One electron in BHe₂⁸⁺, with neighbouring nuclei 0.8 bohr apart

Nuclei of charges 5, 2 and 2 are fixed at the corners of an equilateral triangle of side 0.8 bohr. In atomic units and in the continuum, an electron has h = −∇²/2 − Σ Zₖ/rₖ. Bound its lowest level E.

Final and intermediate bounds are rounded outwards (lower ones down, upper ones up), with their coefficients rounded in the safe direction. Gaps come from the printed bounds.

1. The united atom. With kinetic shares 5/9, 2/9, 2/9, h is an average of atoms of charge 9, so E ≥ −9²/2 = −40.5.

2. One function on each nucleus. With K = (κ² − ∇²)/2, each 1/rₖ is K/κ on e^(−κrₖ) and at most K/(2κ) on its K-orthogonal complement (Coulomb Sturmians). In K's inner product their normalized overlap is S = (1 + κd)e^(−κd) at distance d. So h's nth level is at least −κ²/2 if Σ Zₖ + λₙ ≤ 2κ, where λₙ is the nth largest eigenvalue of SₖₗZₗ.
At κ = 7.01, S is at most 0.0243 (d = 0.8), and λ₁ is at most the largest row sum with the weights 1, 0.041, 0.041:
nucleus 1: 5 + 0.164·0.0243 ≤ 5.004
nuclei 2 and 3: 2 + (5.082·0.0243)/0.041 ≤ 5.013
As 9 + 5.013 ≤ 2·7.01, E ≥ −7.01²/2 ≥ −24.58.

3. A ball around each nucleus. For any vector field F, −∇² ≥ div F − F². Take F outward, of size Z(1 − x²) with x = r/a, in disjoint balls of radius a, and zero outside. In a ball that leaves the potential −W, with W ≤ Z²(1 − x²)²/2 + 2Zx/a + Σ Zₖ/(dₖ − ax), summed over the other nuclei at distances dₖ. That sum is convex, so it lies below its chord. The resulting quartic is convex for x ≥ 0.6, and below that x² − x⁴/2 ≥ 0.82x². Outside the balls the attraction is harmonic, so it peaks on a surface, where it's below W. Hence E ≥ −max W.
Nucleus 1, a = 0.48: the chord runs from 4/0.8 = 5 to 4/0.32 = 12.5, so
W ≤ 17.5 + 28.34x − 25x² + 25x⁴/2 ≤ max(17.5 + 0.6·28.34 − 0.36·20.5, 33.34) = 33.34.
Nuclei 2 and 3, a = 0.32: the chord runs from 7/0.8 = 8.75 to 7/0.48 ≤ 14.59, so
W ≤ 10.75 + 18.34x − 4x² + 2x⁴ ≤ max(10.75 + 0.6·18.34 − 0.36·3.28, 27.09) = 27.09.
So E ≥ −33.34.

4. A trial state. Put e^(−s) at nucleus 1, with s = 5r. Its kinetic energy is (1/2)·5², and its potential is 5·v(s), with v = 1/s − (1/s + 1)e^(−2s).
Charge 5 at the centre: v = 1.
Charge 4 at distance 0.8: s = 4 and v ≥ 0.24958.
So E ≤ (1/2)·5² − 5·(5 + 4·0.24958) ≤ −17.49.

Result: −24.58 ≤ E ≤ −17.49. Relative to the trial state's total binding, 17.49, the gaps are 132% (united atom), 40.5% (Sturmians) and 90.6% (balls). The nuclei repel by 24/0.8 = 30, so the total is at least 5.42, above the −25/2 of separated nuclei.

Second case. Nuclei of charges 5, 2 and 2 are fixed at the corners of an equilateral triangle of side 1.65 bohr.

1. The united atom. As in the last case.

2. A ball around each nucleus.
Nucleus 1, a = 0.99: the chord runs from 4/1.65 ≤ 2.425 to 4/0.66 ≤ 6.061, so
W ≤ 14.925 + 13.74x − 25x² + 25x⁴/2 ≤ max(14.925 + 13.74²/(4·20.5), 16.165) ≤ 17.23.
Nuclei 2 and 3, a = 0.66: the chord runs from 7/1.65 ≤ 4.243 to 7/0.99 ≤ 7.071, so
W ≤ 6.243 + 8.889x − 4x² + 2x⁴ ≤ max(6.243 + 0.6·8.889 − 0.36·3.28, 13.132) ≤ 13.14.
So E ≥ −17.23.

3. A trial state. Put e^(−s) at nucleus 1, with s = 5r. Its kinetic energy is (1/2)·5², and its potential is 5·v(s), with v = 1/s − (1/s + 1)e^(−2s).
Charge 5 at the centre: v = 1.
Charge 4 at distance 1.65: s = 8.25 and v ≥ 0.12121.
So E ≤ (1/2)·5² − 5·(5 + 4·0.12121) ≤ −14.92.

Result: −17.23 ≤ E ≤ −14.92. Relative to the trial state's total binding, 14.92, the gaps are 171% (united atom) and 15.5% (balls). The nuclei repel by 24/1.65 ≥ 14.54, so the total is at least −2.69, above the −25/2 of separated nuclei.

Third case. Nuclei of charges 5, 2 and 2 are fixed at the corners of an equilateral triangle of side 2 bohr.

1. The united atom. As in the last case.

2. A ball around each nucleus.
Nucleus 1, a = 1.2: the chord runs from 4/2 = 2 to 4/0.8 = 5, so
W ≤ 14.5 + 11.34x − 25x² + 25x⁴/2 ≤ max(14.5 + 11.34²/(4·20.5), 13.34) ≤ 16.07.
Nuclei 2 and 3, a = 0.8: the chord runs from 7/2 = 3.5 to 7/1.2 ≤ 5.834, so
W ≤ 5.5 + 7.334x − 4x² + 2x⁴ ≤ max(5.5 + 0.6·7.334 − 0.36·3.28, 10.834) ≤ 10.84.
So E ≥ −16.07.

3. A trial state. Put e^(−s) at nucleus 1, with s = 5r. Its kinetic energy is (1/2)·5², and its potential is 5·v(s), with v = 1/s − (1/s + 1)e^(−2s).
Charge 5 at the centre: v = 1.
Charge 4 at distance 2: s = 10 and v ≥ 0.099999.
So E ≤ (1/2)·5² − 5·(5 + 4·0.099999) ≤ −14.49.

Result: −16.07 ≤ E ≤ −14.49. Relative to the trial state's total binding, 14.49, the gaps are 180% (united atom) and 10.9% (balls). The nuclei repel by 24/2 = 12, so the total is at least −4.07, above the −25/2 of separated nuclei.